Enclosing the natural occupation numbers of 2-nitroaniline

2-Nitroaniline, C₆H₆N₂O₂, has the SMILES Nc1ccccc1[N+](=O)[O-], whose order numbers its heavy atoms. It is held planar, with these (y, z) in Å: N1 (2.11, −0.62), C2 (0.89, −0.03), C3 (0.80, 1.39), C4 (−0.42, 2.03), C5 (−1.63, 1.31), C6 (−1.57, −0.07), C7 (−0.34, −0.75), N8 (−0.38, −2.20), O9 (−1.48, −2.76), O10 (0.69, −2.83), H on N1 (2.17, −1.63), H on N1 (2.95, −0.05). The other hydrogens lie on the outer bisectors, with C–H = 1.09 Å. Ĥ is the Coulomb Hamiltonian of 8 of its 12 valence π electrons (64 electrons in all are frozen) in 8 orbitals: π₃² π₄² π₅² π₆² of Hartree–Fock (RHF) in 6-31G, and the 4 virtual π combinations closest to the STO-3G space. Its rounded integrals define a finite-basis problem, not the continuum one. Energies are in mEh, with totals counted from E(RHF) = −488.988 Eh. The Fock levels are π₃ −474 (36% on N1), π₄ −441 (48% on O10), π₅ −380 (30% on C7), π₆ −316 (27% on C5), π₇ 91 (32% on N8), π₈ 217 (30% on C6), π₉ 227 (27% on C4) and π₁₀ 428. Percentages are uncertified weights of orbitals on atoms and, below, of vectors in excitations i → a of the RHF determinant (only the largest are listed).

ψ is the lowest of 1764 ¹A′ states (in Cs), and n₁ ≥ … ≥ n₈ are the eigenvalues of its spin-summed one-electron density matrix. Given sharp floors L under its energy and β under the next level, bound them from the energies E and occupations of trial states φ: Ritz vectors in the Hartree–Fock determinant's Krylov spaces. Bounds are rounded outwards. Widths are taken from the printed bounds; other table entries, intermediate steps and diagnostics use unrounded values.

As an exception, sums of occupations come from their rounded bounds. The margin (±) from Weyl's inequality is rounded up.

The second ¹A′ level (68% π₆ → π₇), rounded down, is β = 139. A verified Cholesky factorization of Ĥ − β plus a rank-one term proves that only ψ lies below it (this step needs the whole matrix, and is not timed below). A converged Temple bound gives L ≈ −78.9273. By Eckart, the angle between φ and ψ has sin²θ ≤ (E − L)/(β − L). Half of any orbital's occupation is a probability, sin²α, and no measurement separates two states by more than their angle, so α moves by at most θ. By min–max this holds for each n_k.

Krylov 4 lies 1.0788 above L, so θ ≤ arcsin √(1.0788/217.927) ≈ 0.07042. Its n₅ = 0.0963 has α = 0.2212, so ψ's lies between 2 sin²(0.2212 − θ) and 2 sin²(0.2212 + θ), in [0.045, 0.166]. Its n₄ = 1.9095 has α = 1.3564, so ψ's lies between 2 sin²(1.3564 − θ) and 2 sin²(1.3564 + θ), in [1.842, 1.959]. Weyl's inequality with the trace distance gives only n₅ = 0.0963 ± 0.141, which does not even prove it positive. The last column divides by the uncertified true n₅ = 0.0980.
φ | dimension | ms to find φ | E − L | θ ≤ | true θ (uncertified) | n₄ of φ | of ψ | n₅ of φ | of ψ | width/n₅
RHF | 1 | <0.1 | 78.9 | 0.646 | 0.34 | 2 | [1.275, 2] | 0 | [0, 0.725] | 7.4
Krylov 2 | 2 | 5 | 11.9 | 0.236 | 0.14 | 1.9505 | [1.705, 2] | 0.0532 | [0, 0.303] | 3.1
Krylov 4 | 4 | 9 | 1.08 | 0.0705 | 0.054 | 1.9095 | [1.842, 1.959] | 0.0963 | [0.045, 0.166] | 1.2
Krylov 6 | 6 | 13 | 0.209 | 0.0310 | 0.023 | 1.9079 | [1.880, 1.933] | 0.0985 | [0.073, 0.127] | 0.55
Krylov 8 | 8 | 17 | 0.0216 | 0.00996 | 0.0070 | 1.9093 | [1.900, 1.918] | 0.0969 | [0.088, 0.106] | 0.18
Krylov 12 | 12 | 25 | 0.000689 | 0.00178 | 0.0015 | 1.9077 | [1.9062, 1.9092] | 0.0981 | [0.0965, 0.0996] | 0.032

With Krylov 12's θ ≤ 0.00178:
occupation | φ's natural orbital | in φ | α | in ψ
n₁ | 80% π₃ | 1.9854 | 1.4853 | [1.9848, 1.9861]
n₂ | 59% π₅ | 1.9475 | 1.4080 | [1.9463, 1.9487]
n₃ | 53% π₆ | 1.9370 | 1.3924 | [1.9357, 1.9383]
n₄ | 93% π₄ | 1.9077 | 1.3543 | [1.9062, 1.9092]
n₅ | 96% π₇ | 0.0981 | 0.2233 | [0.0965, 0.0996]
n₆ | 95% π₈ | 0.0588 | 0.1724 | [0.0576, 0.0601]
n₇ | 92% π₉ | 0.0505 | 0.1596 | [0.0493, 0.0517]
n₈ | 95% π₁₀ | 0.0150 | 0.0867 | [0.0143, 0.0157]

The weak occupations, from n₅ on, add up to [0.2177, 0.2271], while 8 less the others gives [0.2177, 0.2270]. Between 0.02 and 1.98, a common rule for choosing active orbitals, lie n₂ to n₇, and provably no others. Lowering L by 0.1 would widen n₅ to [0.080, 0.118], by 1 to [0.048, 0.165] and by 10 to [0.0002, 0.3542].